A moment bootstrap for the t–J model on the square lattice at n = 2/3

Spin-½ electrons move on an infinite two-dimensional lattice, and the operators c are projected so that no site is doubly occupied. The bond vectors, in the lattice basis, are (1,0), (0,1). Each site has four bonds.

  H = Σ_bonds [−t T_ij + J(S_i·S_j − (1/4) n_i n_j)],

with T_ij = Σ_σ (c†_iσ c_jσ + h.c.), n_i = n_i↑ + n_i↓ and S_i the spin at i. Here t = 1 and J = 1. There are n = 2/3 electrons per site, and e is the ground-state energy per site. Which families of operators raise the lower bound on e most?

Bounds on e are rounded outwards (lower ones down, upper ones up), and a tiny safety margin can shift even round values. Gaps and percentages come from the rounded bounds.

For any operators O_a, the matrix ⟨O_a† O_b⟩ is positive semidefinite. The expectation values (moments) of a ground state averaged over the symmetries of H obey this. So the least energy of all symmetric moments that do, and that have the given density, is a lower bound, which a sum of squares certifies. Sites are named by position, so 10 is the site at (1,0). The equation of motion
  [c↑(11), H] = −[c↑(01) + c↑(10) + c↑(12) + c↑(21)] − 0.25 [n(01) + n(10) + n(12) + n(21)] c↑(11) + 0.5([S(01) + S(10) + S(12) + S(21)]·σ c(11))↑ + 0.5 n(11) [c↑(01) + c↑(10) + c↑(12) + c↑(21)] − (S(11)·σ [c(01) + c(10) + c(12) + c(21)])↑
suggests which O to try, with σ the Pauli matrices.

Positive density matrices on single bonds, kept throughout, give e ≥ −2.0001. At that optimum the amplitudes g = ⟨c†_i↑ c_j↑⟩ around a site have Σg² = 4 × 0.1667² ≈ 0.111, within Pauli's limit ⟨n↑⟩(1 − ⟨n↑⟩) = 0.333 × 0.667 ≈ 0.222. Operators are taken from windows: those of radius 0 to 6, counted in bonds, around the site 00 hold 1, 5, 13, 25, 41, 61 and 85 sites. Taking as O every c_i and c†_i in the largest window gives −1.8829. That optimum has Σg² = 4 × 0.137² ≈ 0.075. The site is empty, spin up or spin down with probabilities 0.333, 0.3335 and 0.3335, and Cauchy–Schwarz limits Σg² to 0.333 × 0.3335 ≈ 0.111. With windows of radius 0, 1, 2, 3, 5 and 6 this bound is −2.0001, −2.0001, −1.9260, −1.9024, −1.8863 and −1.8829.

Upper bounds come from trial states. Uncorrelated sites, filled at random, have energy −2/9. A Fermi sea with one fixed spin direction on each site in a quadrupled cell (a net spin of 0.08 per site, densities that differ by up to 0.49 on equivalent sites) gives e ≤ −0.8103. Separate strips holding 7/8 of the bonds, in matrix-product states of bond dimension 120, give e ≤ −1.0963. A gap is the distance from a lower bound to −1.0963, relative to the energy −2/9 + 1.0963 ≈ 0.8741 gained over the uncorrelated sites.

Each round now tries every remaining family and keeps the best. One-site operators fill the window of radius 3, and the others that of radius 2, which has 16 bonds. Here a pair i, j is a bond; l is two bonds from i; ñ_i = n_i − 2/3. Adjoints and all spin components are included. The 4-site ρ is the density matrix of the sites 00 01 10 11. A ground state also has ⟨[H, O]⟩ = 0, which is tried for number-conserving O of low degree whose equation needs no new moments. Each entry is the rise of the rounded lower bound, in percent of the distance 0.7866 from −1.8829 to the upper bound, and 0 stands for anything under 0.05.
family | new moments at first | round 1 | round 2 | round 3 | round 4 | round 5 | round 6
{n_i, S_i, c†_i c_j} | 99 | 19.2 | 0.4 | 0 | 0 | 0 | 0
c_i c_j | 24 | 0 | 0 | 0 | 0 | 0 | 0.7
ñ_i c_j | 104 | 6.9 | 2.2 | kept | kept | kept | kept
S_i c_j | 135 | 64.0 | kept | kept | kept | kept | kept
S_i S_j | 33 | 13.3 | 0 | 0 | 0 | 0 | 0
ñ_i ñ_j | 14 | 0 | 0 | 0 | 0 | 0 | 0
c_i c_l | 61 | 0 | 0 | 0 | 0.3 | 0.3 | kept
ñ_i c_l | 205 | 0 | 0.2 | 0.3 | 0.4 | kept | kept
4-site ρ | 24 | 41.3 | 1.7 | 2.5 | kept | kept | kept
⟨[H, O]⟩ = 0 | 0 | no equations | no equations | no equations | no equations | no equations | no equations
Once c_i c_l is in, the gain from c_i c_j grows from 0% to 0.7%. Most of what 4-site ρ offered in round 1 is also supplied by S_i c_j. Most of what {n_i, S_i, c†_i c_j} offered in round 1 is also supplied by S_i c_j.

In the ladder each row adds to those above it. The last columns are some uncertified means at one optimum. Sums and limits use their unrounded values.
added | moments | largest matrix | seconds for this solve alone | lower bound | gap | T_ij | S_i·S_j | n_i n_j | Σg² | its Cauchy–Schwarz limit
bonds only | 4 | 2 | <0.1 | −2.0001 | 103% | 0.667 | −0.250 | 0.333 | 0.111 | 0.111
c_i | 51 | 85 | 0.2 | −1.8829 | 90% | 0.550 | −0.294 | 0.392 | 0.075 | 0.111
S_i c_j | 186 | 117 | 0.5 | −1.3798 | 32% | 0.389 | −0.188 | 0.451 | 0.038 | 0.111
ñ_i c_j | 334 | 149 | 1 | −1.3622 | 30% | 0.400 | −0.178 | 0.416 | 0.040 | 0.111
4-site ρ | 342 | 149 | 1 | −1.3423 | 28% | 0.405 | −0.163 | 0.415 | 0.041 | 0.111
ñ_i c_l | 674 | 201 | 6 | −1.3392 | 28% | 0.406 | −0.161 | 0.411 | 0.041 | 0.111
c_i c_l | 724 | 201 | 4 | −1.3370 | 28% | 0.406 | −0.161 | 0.406 | 0.041 | 0.111
c_i c_j | 777 | 201 | 4 | −1.3317 | 27% | 0.408 | −0.157 | 0.405 | 0.042 | 0.111
all the others at once | 938 | 201 | 6 | −1.3315 | 27% | 0.408 | −0.156 | 0.406 | 0.042 | 0.111
A spin with four neighbours has Σ_j S_i·S_j ≥ −1.5. In the row 'c_i', a site holds a spin with probability 0.667, which allows −1.001, yet the sum is −1.176. The later rows respect this to 0.01.

From the bound −1.3317 after round 6, leaving out c_i costs 0.1780; S_i c_j costs 0.1676; ñ_i c_j costs 0.0243; 4-site ρ costs 0.0087; c_i c_l costs 0.0075; c_i c_j costs 0.0053; ñ_i c_l costs 0.0039.

The gap 0.2352 of the best bound splits among the terms of H by the difference of their uncertified means:
term | coefficient per site | mean in the bound | in the best trial state | part of the gap
T_ij | −2 | 0.408 | 0.329 | 0.158
S_i·S_j | 2 | −0.156 | −0.113 | 0.086
n_i n_j | −0.5 | 0.406 | 0.423 | −0.009

Result: −1.3315 ≤ e ≤ −1.0963, a gap of 27%. The best mean-field energy found, −0.8103, is too high by 0.2860 to 0.5212.